Two electrons in an oblate quantum dot

Two electrons in a trap with frequencies 1, 1 and 1.2 have the relative Hamiltonian H = p² + ¼[x² + y² + 1.44z²] + λ/r on ℝ³, in oscillator units, with λ = 20. E₁ ≤ E₂ ≤ … are its triplet levels that are odd in z, with angular momentum 0 about that axis.

Bounds, including ρ, are rounded outwards (lower ones down, upper ones up). Gaps come from the printed numbers.

At λ = 0, the levels 1.2(i + ½) + (j + 1), with i odd and j = 0, 2, …, begin with 2.8 at (1, 0), 4.8 at (1, 2), 5.2 at (3, 0), 6.8 at (1, 4), 7.2 at (3, 2), 7.6 at (5, 0), 8.8 at (1, 6), 9.2 at (3, 4), 9.6 at (5, 2), 10 at (7, 0), 10.8 at (1, 8), 11.2 at (3, 6), 11.6 at (5, 4) and 12 at (7, 2). The tangent 20/r ≥ 30/3.49 − 10r²/3.49³ takes 0.9410 off each squared trap frequency, leaving modes 0.7064 and 0.2429. So E₁ ≥ 9.898 from 8.5960 + 1.5 × 0.7064 + 1 × 0.2429 and E₂ ≥ 10.384 from 8.5960 + 1.5 × 0.7064 + 3 × 0.2429.

Trial functions are rᵏ Y(l, m = 0) exp(−0.275r²), with θ the angle from the z axis and |l| ≤ k ≤ D. H sends rᵏ to [l(l + 1) − k(k + 1)]rᵏ⁻² + λrᵏ⁻¹ + (1.1k + 1.65)rᵏ + (−0.0525 + 0.11 cos²θ)rᵏ⁺², and between l = 1, 3 and 5, cos²θ has diagonal 3/5, 23/45, 59/117 and couplings √(12/175) and √(400/6237).

Levels rise with λ, and if Eₙ₊₁ ≥ ρ, a state with mean η < ρ and variance σ² proves Eₙ ≥ η − σ²/(ρ − η). So start from E₁₄ ≥ 12, and raise λ while the Ritz value of E₁₃ (D = 28) stays under that.
λ | Ritz values just below η | η − σ²/(ρ − η) | from here on
1 | 9.92, 10.37, 11.10, 11.49 | 11.88703 − (1.29×10⁻¹⁸)/(12 − 11.88703) | E₁₃ ≥ 11.887
2 | 9.82, 10.24, 10.74, 11.39 | 11.7708 − (1.3×10⁻¹⁸)/(11.887 − 11.7708) | E₁₂ ≥ 11.77
3 | 9.74, 10.13, 10.56, 11.11 | 11.67802 − (4.28×10⁻¹⁹)/(11.77 − 11.67802) | E₁₁ ≥ 11.678
4 | 9.21, 10.04, 10.43, 10.87 | 11.4792 − (3.1×10⁻²³)/(11.678 − 11.4792) | E₁₀ ≥ 11.479
5.5 | 9.09, 9.79, 10.47, 10.87 | 11.3387 − (5.6×10⁻²²)/(11.479 − 11.3387) | E₉ ≥ 11.338
7 | 9.09, 9.58, 10.34, 10.89 | 11.3044 − (3.2×10⁻²¹)/(11.338 − 11.3044) | E₈ ≥ 11.304
8 | 8.57, 9.38, 9.91, 10.70 | 11.1598 − (6.0×10⁻²¹)/(11.304 − 11.1598) | E₇ ≥ 11.159
9 | 8.08, 8.94, 9.68, 10.22 | 11.0576 − (1.7×10⁻²³)/(11.159 − 11.0576) | E₆ ≥ 11.057
11.5 | 7.78, 8.89, 9.82, 10.39 | 11.0042 − (2.8×10⁻²⁴)/(11.057 − 11.0042) | E₅ ≥ 11.004
13.5 | 8.47, 9.51, 10.49 | 10.9524 − (5.5×10⁻²³)/(11.004 − 10.9524) | E₄ ≥ 10.952
14.5 | 8.80, 9.82 | 10.8124 − (1.1×10⁻²⁴)/(10.952 − 10.8124) | E₃ ≥ 10.812
17.5 | 9.76 | 10.7195 − (6.6×10⁻²⁵)/(10.812 − 10.7195) | E₂ ≥ 10.719

At λ = 20, take ρ = 10.719. The same inequality, Temple's, now bounds E₁ from the unrounded η and σ². E₁'s gap is relative to its Coulomb shift 7.72.
D | functions | E₁ | σ² for E₁ | gap | time
4 | 6 | [7.36, 10.59] | 0.43 | 42% | 6 ms
6 | 12 | [10.438, 10.521] | 0.016 | 1.1% | 10 ms
8 | 20 | [10.5166, 10.5182] | 0.00030 | 0.021% | 10 ms
12 | 42 | [10.51812970, 10.51812987] | 3.2×10⁻⁸ | 2.2×10⁻⁶% | 20 ms
16 | 72 | [10.518129866, 10.518129867] | 1.6×10⁻¹² | 1.3×10⁻⁸% | 30 ms
Neither 4.8 nor 10.384 could have served as Temple's ρ for E₁. E₁'s trial state has weights 0.8293, 0.1640, 0.0066, 0.0001 in l = 1, 3, 5, 7, and under 0.0001 in each other l.